Anticommuting sets for a compass model in a field on an open chain of three sites

Each site has a spin ½ with Pauli matrices X, Y, Z, and a string is a product of these. Enclose the lowest eigenvalue E₀ of
  (a) H = −X₁X₂ − Z₂Z₃ − Z₁ − Z₂ − Z₃
  (b) H = −X₁X₂ − Z₂Z₃ − X₁ − 2X₂ − X₃
  (c) H = 4Z₁Z₂ + 4X₂X₃ − Z₁ − Z₂ − Z₃
  (d) H = 2X₁X₂ + 2Z₂Z₃ − 2Y₁ − Y₂ − 2Y₃

Bounds are rounded outwards (lower ones down, upper ones up). Percentages come from the rounded numbers as printed.

(a) Giving each term its own lowest eigenvalue, E₀ ≥ −5. These terms anticommute:
  X₁X₂ with Z₂Z₃, Z₁, Z₂
A sum Σ aP of mutually anticommuting strings squares to Σ a², so it is at least −√(Σ a²). Splitting the terms into such groups,
  −X₁X₂ − Z₂ ≥ −√(1 + 1) = −√2
  −Z₁ − Z₃ − Z₂Z₃ ≥ −3 (term by term)
and E₀ ≥ −3 − √2 ≥ −4.4143.

Putting a = ⟨P⟩ gives Σ⟨P⟩² ≤ 1 on any such set. These inequalities can be added with weights, even where the sets overlap. The weighted sets
  1 × {X₁X₂, Z₁}
  1 × {X₁X₂, Z₂}
  1 × {Z₃}
  1 × {X₁X₂, Z₂Z₃}
add up to 3⟨X₁X₂⟩² + ⟨Z₂Z₃⟩² + ⟨Z₁⟩² + ⟨Z₂⟩² + ⟨Z₃⟩² ≤ 4. By Cauchy–Schwarz, with each squared coupling divided by its coefficient in that sum,
  ⟨H⟩² ≤ 4·(1/3 + 1 + 1 + 1 + 1) = 52/3,
so E₀ ≥ −2√39/3 ≥ −4.1634.

For an upper bound, take the state (unnormalized, with Z = 1 on ↑):
  6|↑↑↑⟩ + |↓↓↑⟩ on sites 1, 2 and 3, with ⟨Z₁⟩ = ⟨Z₂⟩ = ⟨Z₂Z₃⟩ = 35/37, ⟨Z₃⟩ = 1, ⟨X₁X₂⟩ = 12/37
This gives ⟨H⟩ = −12/37 − 35/37 − 35/37 − 35/37 − 1 = −154/37 ≤ −4.1621.

Hence −4.1634 ≤ E₀ ≤ −4.1621, a gap of 0.031% of the trial energy's depth below the spectrum's mean (at 0). Numerically (uncertified) E₀ ≈ −4.16228, so the lower bound has 86% of the slack.

(b) Term by term, E₀ ≥ −6. These terms anticommute:
  X₁X₂ with Z₂Z₃
  Z₂Z₃ with X₂, X₃
Grouping the terms,
  −2X₂ − Z₂Z₃ ≥ −√(4 + 1) = −√5
  −X₁ − X₁X₂ − X₃ ≥ −3 (term by term)
and E₀ ≥ −3 − √5 ≥ −5.2361.

The weighted sets
  1 × {X₁}
  1 × {X₁X₂, Z₂Z₃}
  2 × {Z₂Z₃, X₂}
  1 × {Z₂Z₃, X₃}
add up to ⟨X₁X₂⟩² + 4⟨Z₂Z₃⟩² + ⟨X₁⟩² + 2⟨X₂⟩² + ⟨X₃⟩² ≤ 5. By Cauchy–Schwarz,
  ⟨H⟩² ≤ 5·(1 + 1/4 + 1 + 4/2 + 1) = 105/4,
so E₀ ≥ −√105/2 ≥ −5.1235.

For an upper bound, take these blocks side by side:
  |↑⟩ + |↓⟩ on site 1, with ⟨X₁⟩ = 1
  4|↑↑⟩ + 3|↑↓⟩ + 3|↓↑⟩ + 4|↓↓⟩ on sites 2 and 3, with ⟨X₂⟩ = ⟨X₃⟩ = 24/25, ⟨Z₂Z₃⟩ = 7/25
A term's mean is the product of its parts' means in the blocks. This gives ⟨H⟩ = −24/25 − 7/25 − 1 − 2·(24/25) − 24/25 = −5.12.

Hence −5.1235 ≤ E₀ ≤ −5.12, a gap of 0.068% of the trial energy's depth below the spectrum's mean (at 0). Numerically E₀ ≈ −5.12311, so the upper bound has 89% of the slack.

(c) Term by term, E₀ ≥ −11. These terms anticommute:
  Z₁Z₂ with X₂X₃
  X₂X₃ with Z₂, Z₃
Grouping the terms,
  4Z₁Z₂ + 4X₂X₃ ≥ −√(16 + 16) = −4√2
  −Z₁ − Z₂ − Z₃ ≥ −3 (term by term)
and E₀ ≥ −3 − 4√2 ≥ −8.6569.

The weighted sets
  1 × {Z₁}
  4 × {Z₁Z₂, X₂X₃}
  1 × {X₂X₃, Z₂}
  1 × {X₂X₃, Z₃}
add up to 4⟨Z₁Z₂⟩² + 6⟨X₂X₃⟩² + ⟨Z₁⟩² + ⟨Z₂⟩² + ⟨Z₃⟩² ≤ 7. By Cauchy–Schwarz,
  ⟨H⟩² ≤ 7·(16/4 + 16/6 + 1 + 1 + 1) = 203/3,
so E₀ ≥ −8.2260.

For an upper bound, take the state:
  2|↑↑↓⟩ − 5|↑↓↑⟩ on sites 1, 2 and 3, with ⟨Z₁⟩ = 1, ⟨Z₂⟩ = ⟨Z₁Z₂⟩ = −21/29, ⟨Z₃⟩ = 21/29, ⟨X₂X₃⟩ = −20/29
This gives ⟨H⟩ = 4·(−21/29) + 4·(−20/29) − 1 + 21/29 − 21/29 = −193/29 ≤ −6.6551.

Hence −8.2260 ≤ E₀ ≤ −6.6551, a gap of 24% of the trial energy's depth below the spectrum's mean (at 0). Numerically E₀ ≈ −6.6569, so the lower bound has over 99% of the slack. In the numerical ground state the sets have Σ⟨P⟩² ≈ 1.00, 1.00, 1.00, 1.00. Equality in the bound would need, among other things, ⟨Z₂⟩ ≈ 0.85, ⟨Z₁Z₂⟩ ≈ −0.85 and ⟨Z₃⟩ ≈ 0.85, where that state has −0.71, −0.71 and 0.71.

(d) Term by term, E₀ ≥ −9. These terms anticommute:
  X₁X₂ with Z₂Z₃, Y₁, Y₂
  Z₂Z₃ with Y₂, Y₃
Grouping the terms,
  −2Y₁ + 2X₁X₂ ≥ −√(4 + 4) = −2√2
  2Z₂Z₃ − 2Y₃ ≥ −√(4 + 4) = −2√2
  −Y₂ ≥ −1
and E₀ ≥ −1 − 4√2 ≥ −6.6569.

The weighted sets
  3 × {X₁X₂, Y₁}
  2 × {X₁X₂, Z₂Z₃, Y₂}
  3 × {Z₂Z₃, Y₃}
add up to 5⟨X₁X₂⟩² + 5⟨Z₂Z₃⟩² + 3⟨Y₁⟩² + 2⟨Y₂⟩² + 3⟨Y₃⟩² ≤ 8. By Cauchy–Schwarz,
  ⟨H⟩² ≤ 8·(4/5 + 4/5 + 4/3 + 1/2 + 4/3) = 572/15,
so E₀ ≥ −6.1753.

For an upper bound, take the state:
  2|↑↑↑⟩ + 3i|↑↑↓⟩ + 2i|↑↓↑⟩ − |↑↓↓⟩ + i|↓↑↑⟩ − 2|↓↑↓⟩ − 3|↓↓↑⟩ − 2i|↓↓↓⟩ on sites 1, 2 and 3, with ⟨Y₁⟩ = ⟨Y₃⟩ = 8/9, ⟨Y₂⟩ = 7/9, ⟨X₁X₂⟩ = ⟨Z₂Z₃⟩ = −4/9
This gives ⟨H⟩ = 2·(−4/9) + 2·(−4/9) − 2·(8/9) − 7/9 − 2·(8/9) = −55/9 ≤ −6.1111.

Hence −6.1753 ≤ E₀ ≤ −6.1111, a gap of 1.1% of the trial energy's depth below the spectrum's mean (at 0). Numerically E₀ ≈ −6.1231, so the lower bound has 81% of the slack. In the ground state the sets have Σ⟨P⟩² ≈ 0.98, 1.00, 0.98. Equality in the bound would need, among other things, ⟨X₁X₂⟩ ≈ −0.52 and ⟨Z₂Z₃⟩ ≈ −0.52, where that state has −0.49 and −0.49.